Charge transfer with three strictly correlated electrons on 8 sites of a simple cubic lattice

A finite lattice model has three electrons, at most one per site. The sites are A (0,0,0), B (0,1,0), C (0,0,1), D (2,1,0), E (2,0,1), F (2,1,1), G (3,1,1), H (2,2,1). The Coulomb pair energy 36/r is rounded to w = 36, 25, 18, 16, 15, 13, 12, 11, 11 at squared distances r² = 1, 2, 4, 5, 6, 8, 9, 10, 11. For 0 ≤ x ≤ 0.9 the mean occupations are ρ = A 0.1, B x, C x, D 0.3, E 1 − x, F 0.4, G 0.3, H 0.9 − x. A plan is a mixture of configurations (lists of occupied sites) with these means, and V(x) is the least mean repulsion of any plan.

The pair energies are
   B  C  D  E  F  G  H
A 36 36 16 16 15 11 12
B    25 18 15 16 11 15
C       15 18 16 11 13
D          25 36 25 25
E             36 25 18
F                36 36
G                   25

Lower bounds. For a potential u on the sites, let c be the least of repulsion minus summed u over the 56 configurations. Averaging over a plan gives V(x) ≥ c + Σ u_i ρ_i(x), a line of slope u_B + u_C − u_E − u_H. Each u below is optimal at the stated x, and a configuration that attains c is in brackets.
1. At x = 0, u = (0, 0, 3, 22, 29, 44, 22, 23) has c = 67 − 73 = −6 (AEF) and Σuρ = 80.5 − 49x, so V ≥ 74.5 − 49x.
2. At x = 0.9, u = (6, 7, 5, 11, 5, 10, 0, 0) has c = 57 − 22 = 35 (ADE) and Σuρ = 12.9 + 7x, so V ≥ 47.9 + 7x.
3. Lines 1 and 2 cross at x ≈ 0.48, where u = (0, 2, 2, 12, 12, 24, 8, 5) has c = 46 − 17 = 29 (AEH) and Σuρ = 32.1 − 13x, so V ≥ 61.1 − 13x.
4. Lines 1 and 3 cross at x ≈ 0.37, where u = (0, 2, 3, 22, 23, 34, 18, 15) has c = 46 − 38 = 8 (AEH) and Σuρ = 62.1 − 33x, so V ≥ 70.1 − 33x.
5. Lines 2 and 3 cross at x = 0.66, where u = (4, 6, 3, 10, 7, 13, 3, 0) has c = 52 − 17 = 35 (ADG) and Σuρ = 16.5 + 2x, so V ≥ 51.5 + 2x.
6. Lines 1 and 4 cross at x ≈ 0.28, where u = (0, 2, 3, 22, 27, 43, 22, 24) has c = 46 − 51 = −5 (AEH) and Σuρ = 79 − 46x, so V ≥ 74 − 46x.
7. Lines 3 and 5 cross at x = 0.64, where u = (0, 2, 0, 12, 10, 21, 5, 2) has c = 67 − 33 = 34 (ADF) and Σuρ = 25.3 − 10x, so V ≥ 59.3 − 10x.
8. Lines 2 and 5 cross at x = 0.72, where u = (5, 7, 5, 11, 5, 10, 0, 1) has c = 46 − 11 = 35 (AEH) and Σuρ = 13.7 + 6x, so V ≥ 48.7 + 6x.
9. Lines 1 and 6 cross at x ≈ 0.17, where u = (0, 1, 3, 22, 28, 44, 22, 24) has c = 46 − 52 = −6 (AEH) and Σuρ = 80.4 − 48x, so V ≥ 74.4 − 48x.

Upper bounds. At both ends, and wherever the highest line changes, a plan attains it:
x = 0: 0.3 DEH + 0.3 EFH + 0.3 EGH + 0.1 AEF costs 0.3·68 + 0.3·90 + 0.3·68 + 0.1·67 = 74.5.
Lines 1 and 9, x = 0.1: 0.3 DEH + 0.2 EFH + 0.2 EGH + 0.1 AEH + 0.1 BEF + 0.1 CFG costs 0.3·68 + 0.2·90 + 0.2·68 + 0.1·46 + 0.1·67 + 0.1·63 = 69.6.
Lines 9 and 6, x = 0.4/2 = 0.2: 0.3 DEH + 0.2 BEF + 0.2 EGH + 0.1 AEH + 0.1 CFG + 0.1 CFH costs 0.3·68 + 0.2·67 + 0.2·68 + 0.1·46 + 0.1·63 + 0.1·65 = 64.8.
Lines 6 and 4, x = 3.9/13 = 0.3: 0.3 CFG + 0.3 DEH + 0.2 BEH + 0.1 AEH + 0.1 BEF costs 0.3·63 + 0.3·68 + 0.2·48 + 0.1·46 + 0.1·67 = 60.2.
Lines 4 and 3, x = 9/20 = 0.45: 0.35 BEH + 0.15 CDF + 0.15 CDG + 0.15 CFG + 0.1 AEH + 0.1 BEF costs 0.35·48 + 0.15·67 + 0.15·51 + 0.15·63 + 0.1·46 + 0.1·67 = 55.25.
Lines 3 and 7, x = 1.8/3 = 0.6: 0.3 BCF + 0.3 CDG + 0.2 BEH + 0.1 AEH + 0.1 BEF costs 0.3·57 + 0.3·51 + 0.2·48 + 0.1·46 + 0.1·67 = 53.3.
Lines 7 and 5, x = 7.8/12 = 0.65: 0.4 BCF + 0.25 CDG + 0.15 BEH + 0.1 AEH + 0.05 BDE + 0.05 BEG costs 0.4·57 + 0.25·51 + 0.15·48 + 0.1·46 + 0.05·58 + 0.05·51 = 52.8.
Lines 5 and 8, x = 2.8/4 = 0.7: 0.4 BCF + 0.2 CDG + 0.1 AEH + 0.1 BCG + 0.1 BDE + 0.1 BEH costs 0.4·57 + 0.2·51 + 0.1·46 + 0.1·47 + 0.1·58 + 0.1·48 = 52.9.
Lines 8 and 2, x = 0.8: 0.4 BCF + 0.2 BCG + 0.1 AEH + 0.1 BCD + 0.1 BDE + 0.1 CDG costs 0.4·57 + 0.2·47 + 0.1·46 + 0.1·58 + 0.1·58 + 0.1·51 = 53.5.
x = 0.9: 0.4 BCF + 0.3 BCG + 0.2 BCD + 0.1 ADE costs 0.4·57 + 0.3·47 + 0.2·58 + 0.1·57 = 54.2.
Mixing neighbouring plans attains it in between, so V is exact throughout. Its greatest sag below its end-to-end chord is 9.1, and relative to that the largest gap was 41% with 2 lines, 17% with 3, 3.6% with 4 or 5, 1.3% with 6, 0.88% with 7 and 0.73% with 8.

At a kink two potentials are optimal, so their difference stops a combination of counts n from fluctuating:
x | slope | in every optimal plan
0.1 | −49 → −48 | n(BH) − n(E) = 0
0.2 | −48 → −46 | n(B) − n(EF) = −1
0.3 | −46 → −33 | 9n(FH) + 4n(EG) = 13
0.45 | −33 → −13 | 10n(AB) + 9n(C) − n(E) = 9, and also n(ABC) = 1
0.6 | −13 → −10 | 3n(ABD) + n(CE) = 4
0.65 | −10 → 2 | 6n(AB) + 5n(C) − n(E) − 6n(F) = 5
0.7 | 2 → 6 | n(C) − 3n(E) − 4n(FG) = −3, and also n(EFG) = 1
0.8 | 6 → 7 | n(A) − n(H) = 0
For any bias b between −33 and −13, V(x) − bx is least at x = 0.45.